Completing the square for a quadratic-plus-octic potential in three dimensions

(a) A particle in three dimensions has H = −∇² + V with V = 4r⁸ + r² (ħ²/2m = 1). E₀ is its lowest energy. Bound E₀ from below by factorizing H, and from above by a trial state.
(b) As in (a), with V = 4r⁸ + 4r².
(c) As in (a), with V = 4r⁸ + 9r².

Bounds are rounded outwards (lower ones down, upper ones up). Gaps, and the percentages by which bounds miss, come from the rounded numbers as printed.

(a) The ground state has no node, so work among radial states. Here ∇²ψ = ψ″ + 2ψ′/r, with weight r².

For real W(r), integrating ‖ψ′ + Wψ‖² by parts gives H = A†A + U, with A = d/dr + W and U = V + div W − W², where div W = W′ + 2W/r (it is enough to treat ψ that vanish near r = 0). As A†A ≥ 0, E₀ ≥ inf U, and a number lies under U if the difference can be written with no negative term.

With W = ar, U = 4r⁸ + (1 − a²)r² + 3a, and inf U is largest near a = 2.31. For W = 2r,
  div W = 6 and W² = 4r²
  U = 4r⁸ − 3r² + 6
  U − 14/3 = 4r⁸ − 3r² + 4/3 = r²(r² − 1/2)²(4r² + 4) + 3(r² − 2/3)² ≥ 0
so E₀ ≥ 14/3 > 4.66.

Upper bound. The mean energy of any trial state is at least E₀. The state ψ = e^(−ar²/2) has ⟨rⁿ⁺²⟩/⟨rⁿ⟩ = (n + 3)/(2a), and kinetic energy 3a/2. So ⟨H⟩ = 3a/2 + 945/(4a⁴) + 3/(2a), which has a minimum near a = 3.69, and a = 4 gives E₀ ≤ 6 + 945/1024 + 3/8 = 7473/1024 < 7.30.

A more flexible state does better. Take ψ = (1 + 2r²)φ with φ = e^(−5r²/2), so that ψ′/φ = −10r³ − r. Averaging over the normalized φ², ⟨rⁿ⁺²⟩/⟨rⁿ⟩ = (n + 3)/10, so ⟨r²⟩ = 3/10, ⟨r⁴⟩ = 3/20, ⟨r⁶⟩ = 21/200, ⟨r⁸⟩ = 189/2000, ⟨r¹⁰⟩ = 2079/20000 and ⟨r¹²⟩ = 27027/200000. Then
  norm = ⟨4r⁴ + 4r² + 1⟩ = 3/5 + 6/5 + 1 = 14/5
  kinetic = ⟨100r⁶ + 20r⁴ + r²⟩ = 21/2 + 3 + 3/10 = 69/5
  potential = ⟨16r¹² + 16r¹⁰ + 4r⁸ + 4r⁶ + 4r⁴ + r²⟩ = 27027/12500 + 2079/1250 + 189/500 + 21/50 + 3/5 + 3/10 = 34521/6250
and E₀ ≤ (69/5 + 34521/6250)/(14/5) = 17253/2500 < 6.91.

So 4.66 ≤ E₀ ≤ 6.91, a gap of 33% of the zero-point energy. Numerically (uncertified) E₀ ≈ 6.744. On the same scale the lower bound misses it by 31%, and the upper bounds 7.30 and 6.91 by 8.2% and 2.5%. In the numerical state, ⟨A†A⟩ makes up 47% of E₀ − 14/3 and ⟨U − 14/3⟩ the other 53%.

(b) With W = ar, U = 4r⁸ + (4 − a²)r² + 3a, and inf U is largest near a = 2.64. For W = 3r,
  div W = 9 and W² = 9r²
  U = 4r⁸ − 5r² + 9
  U − 129/20 = 4r⁸ − 5r² + 51/20 = 4(r⁴ − 9/20)² + (18/5)(r² − 25/36)² + 7/1800 ≥ 0
so E₀ ≥ 129/20 = 6.45.

Upper bound. The state ψ = e^(−ar²/2) has ⟨rⁿ⁺²⟩/⟨rⁿ⟩ = (n + 3)/(2a), and kinetic energy 3a/2. So ⟨H⟩ = 3a/2 + 945/(4a⁴) + 6/a, which has a minimum near a = 3.86, and a = 4 gives E₀ ≤ 6 + 945/1024 + 3/2 = 8625/1024 < 8.423.

A more flexible state does better. Take ψ = (1 + 11r²/6)φ with φ = e^(−11r²/4), so that ψ′/φ = −121r³/12 − 11r/6. Averaging over the normalized φ², ⟨rⁿ⁺²⟩/⟨rⁿ⟩ = (n + 3)/11, so ⟨r²⟩ = 3/11, ⟨r⁴⟩ = 15/121, ⟨r⁶⟩ = 105/1331, ⟨r⁸⟩ = 945/14641, ⟨r¹⁰⟩ = 945/14641 and ⟨r¹²⟩ = 12285/161051. Then
  norm = ⟨121r⁴/36 + 11r²/3 + 1⟩ = 5/12 + 1 + 1 = 29/12
  kinetic = ⟨14641r⁶/144 + 1331r⁴/36 + 121r²/36⟩ = 385/48 + 55/12 + 11/12 = 649/48
  potential = ⟨121r¹²/9 + 44r¹⁰/3 + 4r⁸ + 121r⁶/9 + 44r⁴/3 + 4r²⟩ = 1365/1331 + 1260/1331 + 3780/14641 + 35/33 + 20/11 + 12/11 = 272326/43923
and E₀ ≤ (649/48 + 272326/43923)/(29/12) < 8.161.

So 6.450 ≤ E₀ ≤ 8.161, a gap of 21% of the zero-point energy. Numerically (uncertified) E₀ ≈ 8.0799. On the same scale the lower bound misses it by 20%, and the upper bounds 8.423 and 8.161 by 4.2% and 1.0%. In the numerical state, ⟨A†A⟩ makes up 18% of E₀ − 129/20 and ⟨U − 129/20⟩ the other 82%.

(c) With W = ar, U = 4r⁸ + (9 − a²)r² + 3a, and inf U is largest near a = 3.25. For W = 10r/3,
  div W = 10 and W² = 100r²/9
  U = 4r⁸ − 19r²/9 + 10
  U − 55/6 = 4r⁸ − 19r²/9 + 5/6 = 4(r⁴ − 1/4)² + 2(r² − 19/36)² + 17/648 ≥ 0
so E₀ ≥ 55/6 > 9.166.

Upper bound. The state ψ = e^(−ar²/2) has ⟨rⁿ⁺²⟩/⟨rⁿ⟩ = (n + 3)/(2a), and kinetic energy 3a/2. So ⟨H⟩ = 3a/2 + 945/(4a⁴) + 27/(2a), which has a minimum near a = 4.19, and a = 4 gives E₀ ≤ 6 + 945/1024 + 27/8 = 10545/1024 < 10.298.

A more flexible state does better. Take ψ = (1 + 2r²)φ with φ = e^(−3r²), so that ψ′/φ = −12r³ − 2r. Averaging over the normalized φ², ⟨rⁿ⁺²⟩/⟨rⁿ⟩ = (n + 3)/12, so ⟨r²⟩ = 1/4, ⟨r⁴⟩ = 5/48, ⟨r⁶⟩ = 35/576, ⟨r⁸⟩ = 35/768, ⟨r¹⁰⟩ = 385/9216 and ⟨r¹²⟩ = 5005/110592. Then
  norm = ⟨4r⁴ + 4r² + 1⟩ = 5/12 + 1 + 1 = 29/12
  kinetic = ⟨144r⁶ + 48r⁴ + 4r²⟩ = 35/4 + 5 + 1 = 59/4
  potential = ⟨16r¹² + 16r¹⁰ + 4r⁸ + 36r⁶ + 36r⁴ + 9r²⟩ = 5005/6912 + 385/576 + 35/192 + 35/16 + 15/4 + 9/4 = 67477/6912
and E₀ ≤ (59/4 + 67477/6912)/(29/12) < 10.144.

So 9.166 ≤ E₀ ≤ 10.144, a gap of 9.7% of the zero-point energy. Numerically (uncertified) E₀ ≈ 10.0956. On the same scale the lower bound misses it by 9.2%, and the upper bounds 10.298 and 10.144 by 2.0% and 0.48%. In the numerical state, ⟨A†A⟩ makes up 26% of E₀ − 55/6 and ⟨U − 55/6⟩ the other 74%.